Classical Heisenberg spins on the pyrochlore lattice, with J₁, J₂, J₃′ and J₅

The infinite pyrochlore lattice has sites (0,0,0), (1,1,0), (1,0,1), (0,1,1), repeated with periods (2,2,0), (2,0,2) and (0,2,2), with metric R² = x² + y² + z². Each site has a classical unit vector S in three dimensions, and H = Σ J Sᵢ·Sⱼ, counting each pair once, with couplings labelled by symmetry class.

class | R² | example | pairs per site
1 | 2 | (0,0,0) to (1,1,0) | 3
2 | 6 | (0,0,0) to (2,−1,1) | 6
3′ | 8 | (0,0,0) to (2,2,0), a site at its midpoint | 3
5 | 14 | (0,0,0) to (3,2,1) | 12

Bound the ground-state energy per site, E₀, for (J₁, J₂, J₃′, J₅) = (−10, 2, −3, 1), (20, 6, 11, −2), (−20, 3, 1, 3) and (−3, 1, 1, −1).

Decimal bounds are rounded outwards (lower ones down, upper ones up). The field that saturates the spins is rounded up, and gaps come from the printed bounds.

The Luttinger–Tisza method relaxes |S| = 1 on every site to ⟨|S|²⟩ = 1 on average. The energy is then a quadratic form in Fourier modes, so E₀ ≥ min λ(k), where λ is the lowest eigenvalue of Λ = ½ Σ J e^(ik·r), summed over the separations r from one sublattice to another. Here k·r = ux + vy + wz, and the sublattices are those of (0,0,0), (0,1,1), (1,0,1) and (1,1,0). The nonzero upper entries are
Λ₁₁ = J₃′(cos(2u+2v) + cos(2u+2w) + cos(2v+2w))
Λ₁₂ = J₁ cos(v+w) + J₂(cos(2u+v−w) + cos(2u−v+w)) + J₅(cos(2u+3v+w) + cos(2u+v+3w) + cos(2u−v−3w) + cos(2u−3v−w))
Λ₁₃ = J₁ cos(u+w) + J₂(cos(u+2v−w) + cos(u−2v−w)) + J₅(cos(3u+2v+w) + cos(3u−2v+w) + cos(u+2v+3w) + cos(u−2v+3w))
Λ₁₄ = J₁ cos(u+v) + J₂(cos(u−v+2w) + cos(u−v−2w)) + J₅(cos(3u+v+2w) + cos(3u+v−2w) + cos(u+3v+2w) + cos(u+3v−2w))
Λ₂₂ = J₃′(cos(2u−2w) + cos(2u−2v) + cos(2v+2w))
Λ₂₃ = J₁ cos(u−v) + J₂(cos(u+v+2w) + cos(u+v−2w)) + J₅(cos(3u−v+2w) + cos(3u−v−2w) + cos(u−3v+2w) + cos(u−3v−2w))
Λ₂₄ = J₁ cos(u−w) + J₂(cos(u+2v+w) + cos(u−2v+w)) + J₅(cos(3u+2v−w) + cos(3u−2v−w) + cos(u+2v−3w) + cos(u−2v−3w))
Λ₃₃ = J₃′(cos(2u+2w) + cos(2u−2v) + cos(2v−2w))
Λ₃₄ = J₁ cos(v−w) + J₂(cos(2u+v+w) + cos(2u−v−w)) + J₅(cos(2u+3v−w) + cos(2u+v−3w) + cos(2u−v+3w) + cos(2u−3v+w))
Λ₄₄ = J₃′(cos(2u+2v) + cos(2u−2w) + cos(2v−2w))

Symmetric points of the zone, with some exact eigenvalues, are:
k₁ = (0°, 0°, 0°): 3J₃′ − J₁ − 2J₂ − 4J₅ (×3), 3J₁ + 6J₂ + 3J₃′ + 12J₅
k₂ = (90°, 0°, 0°): J₁ − 2J₂ − J₃′ − 4J₅ (×2), 2J₂ + 4J₅ − J₁ − J₃′ (×2)
k₃ = (90°, 45°, 0°): J₁ − 2J₂ − J₃′ (×2), 2J₂ − J₁ − J₃′ (×2)
k₄ = (45°, 45°, 45°): −3J₃′, J₃′ − J₁ (×2), 2J₁ + J₃′

For (−10, 2, −3, 1), in terms of each class's mean C = ⟨Sᵢ·Sⱼ⟩, the energy per site is E = −30C₁ + 12C₂ − 9C₃′ + 12C₅ ≥ −63. A squared sum of the spins a, b, c, … of a cluster is never negative, and averaging it over the cluster's symmetry images constrains these means. Brackets give the classes of its pairs. Elaborate squares can do better than simple ones, but are listed only where they match the best bound from λ.
On the 4-site cluster a (1,2,−1), b (−1,−1,0), c (0,0,0), d (2,0,2) [bc in class 1; ac in 2; cd in 3′; ab, ad, bd in 5], ⟨|a + b − c + d|²⟩ = 4 − 2C₁ − 2C₂ − 2C₃′ + 6C₅, so L₁ = 2 − C₁ − C₂ − C₃′ + 3C₅ ≥ 0.
On the tetrahedron a (−1,−1,0), b (0,0,0), c (1,0,1), d (0,1,1) [ab, bc, bd, cd in 1; ac, ad in 2], L₂ = ⟨|a − 2b + c + d|²⟩ = 7 − 10C₁ + 4C₂ ≥ 0.
On the tetrahedron a (−1,0,−1), b (0,0,0), c (2,2,0), d (0,1,1) [ab, bd in 1; ad, cd in 2; bc in 3′; ac in 5], L₃ = ⟨|a − 2b + c + d|²⟩ = 7 − 8C₁ + 4C₂ − 4C₃′ + 2C₅ ≥ 0.
On the sites of L₃, ⟨|a − b + c + d|²⟩ = 4 − 4C₁ + 4C₂ − 2C₃′ + 2C₅, so L₄ = 2 − 2C₁ + 2C₂ − C₃′ + C₅ ≥ 0. So E + 597/22 = (28/11)L₁ + (16/11)L₂ + (23/22)L₃ + (25/11)L₄ ≥ 0.
In floating point, λ = −15, −15, −11, −23 at the symmetric points. The least found is −23, at k₄. A grid of N steps along each reciprocal period misses at most B(2π/N)²/8, where B sums bounds on Λ's second derivatives in those phases. With B = 207/2, the grids N = 8, 64, 8192 (refined only where needed, in interval arithmetic) each have the least λ = −23, and so prove E₀ ≥ −31.0, −23.13, −23.0001, in 8 s. The eigenvector at (45°, 45°, 45°) would need |S|² = (0, 4/3, 4/3, 4/3) on the sublattices.
Coplanar spins at azimuth k·r + φ on the site at r (one φ for each sublattice), with k = (34.6°, 90°, 90°), φ = (0°, 180°, 180°, 180°), all at polar angle 90° (as whenever none is given), have C = (0.7118958, 0.2601935, 0.0965954, −0.2527992) and E ≤ −22.1375. Noncoplanar spins, optimized in the 32-site cell with periods (4,4,0), (4,0,4), (0,4,4) (directions not listed), have C = (0.65825, 0, 0.33333, 0) and E ≤ −22.7474. So −23.0001 ≤ E₀ ≤ −22.7474. Relative to the size of the upper bound, the gaps were 177% (bonds), 19% (squares) and 1.1% (Luttinger–Tisza). The lower bound used only ⟨|S|²⟩ = 1, so it holds for every mode. The uniform mode has eigenvalue −15, so at magnetization M, E ≥ −23.0001 + 8.0001M², and a field h ≥ 16.01, which adds −hM, saturates the spins.

For (20, 6, 11, −2), E = 60C₁ + 36C₂ + 33C₃′ − 24C₅ ≥ −153.
On a (2,1,−1), b (0,0,0), c (1,1,0), d (2,2,0), e (1,0,1), f (0,1,1) [ac, ad, bc, be, bf, cd, ce, cf, ef in 1; ab, ae, de, df in 2; af, bd in 3′], ⟨|a + b + c + d + e + f|²⟩ = 6 + 18C₁ + 8C₂ + 4C₃′, so L₅ = 3 + 9C₁ + 4C₂ + 2C₃′ ≥ 0.
On the octahedron a (2,1,−1), b (1,2,−1), c (0,0,0), d (2,2,0), e (1,0,1), f (0,1,1) [ab, ad, bd, ce, cf, ef in 1; ac, ae, bc, bf, de, df in 2; af, be, cd in 3′], ⟨|a + b + c + d + e + f|²⟩ = 6 + 12C₁ + 12C₂ + 6C₃′, so L₆ = 1 + 2C₁ + 2C₂ + C₃′ ≥ 0.
On the rectangle a (0,0,0), b (2,2,0), c (1,−1,2), d (3,1,2) [ac, bd in 2; ab, cd in 3′; ad, bc in 5], ⟨|a + b − c − d|²⟩ = 4 − 4C₂ + 4C₃′ − 4C₅, so L₇ = 1 − C₂ + C₃′ − C₅ ≥ 0.
On a (1,1,0), b (3,3,0), c (1,0,1), d (0,1,1), e (2,0,2) [ac, ad, cd, ce in 1; ae, de in 2; ab in 3′; bc, bd, be in 5], ⟨|c + d + e − a − 2b|²⟩ = 8 + 4C₃′ − 12C₅, so L₈ = 2 + C₃′ − 3C₅ ≥ 0. So E + 213/5 = (18/5)L₅ + (69/5)L₆ + 6L₇ + 6L₈ ≥ 0.
Here λ = 9, −27, −19, −33 at the symmetric points. The least found is −33, at k₄. With B = 261, the grids N = 8, 64, 8192 each have the least λ = −33, and so prove E₀ ≥ −53.2, −33.32, −33.0001, in 10 s.
Coplanar spins with k = (0°, 0°, 90°), φ = (0°, 180°, 0°, 180°) have C = (−1/3, 1/3, −1/3, 1/3) and E = −27. Coplanar spins, optimized in the 32-site cell with periods (4,4,0), (4,0,4), (0,4,4) (directions not listed), have C = (0, 0, −1, 0) and E = −33. So −33.0001 ≤ E₀ ≤ −33. The gaps were 364% (bonds), 29% (squares) and 0.00030% (Luttinger–Tisza, all from the grid and rounding).

For (−20, 3, 1, 3), E = −60C₁ + 18C₂ + 3C₃′ + 36C₅ ≥ −117.
On a (2,1,−1), b (0,0,0), c (1,1,0), d (2,2,0), e (1,0,1) [ac, ad, bc, be, cd, ce in 1; ab, ae, de in 2; bd in 3′], ⟨|a + b − 2c + d + e|²⟩ = 8 − 12C₁ + 6C₂ + 2C₃′, so L₉ = 4 − 6C₁ + 3C₂ + C₃′ ≥ 0.
On a (2,1,−1), b (0,0,0), c (1,1,0), d (2,2,0), e (0,1,1) [ac, ad, bc, be, cd, ce in 1; ab, de in 2; ae, bd in 3′], ⟨|a + b − 2c + d + e|²⟩ = 8 − 12C₁ + 4C₂ + 4C₃′, so L₁₀ = 2 − 3C₁ + C₂ + C₃′ ≥ 0.
On a (1,2,−1), b (−1,−1,0), c (0,0,0), d (0,1,1), e (2,0,2) [bc, cd in 1; ac, ad, bd, de in 2; ce in 3′; ab, ae, be in 5], ⟨|a + 2b − c + d + e|²⟩ = 8 − 6C₁ + 6C₂ − 2C₃′ + 10C₅, so L₁₁ = 4 − 3C₁ + 3C₂ − C₃′ + 5C₅ ≥ 0. So E + 1107/20 = (57/8)L₁ + (33/20)L₉ + (57/5)L₁₀ + (117/40)L₁₁ ≥ 0.
Here λ = −3, −39, −27, −39 at the symmetric points. The least found is −50.3519, at k = (67.4°, 0°, 0°). With B = 405/2, the grids N = 8, 64, 8192 have the least λ = −50.3516, −50.3516, −50.35185, and so prove E₀ ≥ −66.0, −50.60, −50.3519, in 2 s.
Coplanar spins with k = (67.4°, 0°, 0°), φ = (0°, 0°, 0°, 0°) have C = (0.589530, 0.021319, −0.136423, −0.415403) and E ≤ −50.3518. So −50.3519 ≤ E₀ ≤ −50.3518. The gaps were 132% (bonds), 9.9% (squares) and 0.00020% (Luttinger–Tisza, all from the grid and rounding).

For (−3, 1, 1, −1), E = −9C₁ + 6C₂ + 3C₃′ − 12C₅ ≥ −30.
On the tetrahedron a (2,1,−1), b (0,0,0), c (3,2,1), d (1,−1,2) [ab, ac, bd in 2; ad, bc, cd in 5], ⟨|b + d − a − c|²⟩ = 4 + 2C₂ − 6C₅, so L₁₂ = 2 + C₂ − 3C₅ ≥ 0.
On a (−1,0,−1), b (0,0,0), c (1,1,0), d (2,2,0) [ab, bc, cd in 1; ac in 2; bd in 3′; ad in 5], ⟨|b + d − a − c|²⟩ = 4 − 6C₁ + 2C₂ + 2C₃′ − 2C₅, so L₁₃ = 2 − 3C₁ + C₂ + C₃′ − C₅ ≥ 0. So E + 12 = 3L₁₂ + 3L₁₃ ≥ 0.
Here λ = −12, −2, −6, −5 at the symmetric points. The least found is −12, at k₁.
Collinear spins with k = (0°, 0°, 0°), φ = (0°, 0°, 0°, 0°) have C = (1, 1, 1, 1) and E = −12. So E₀ = −12. The gaps were 150% (bonds) and 0 (squares).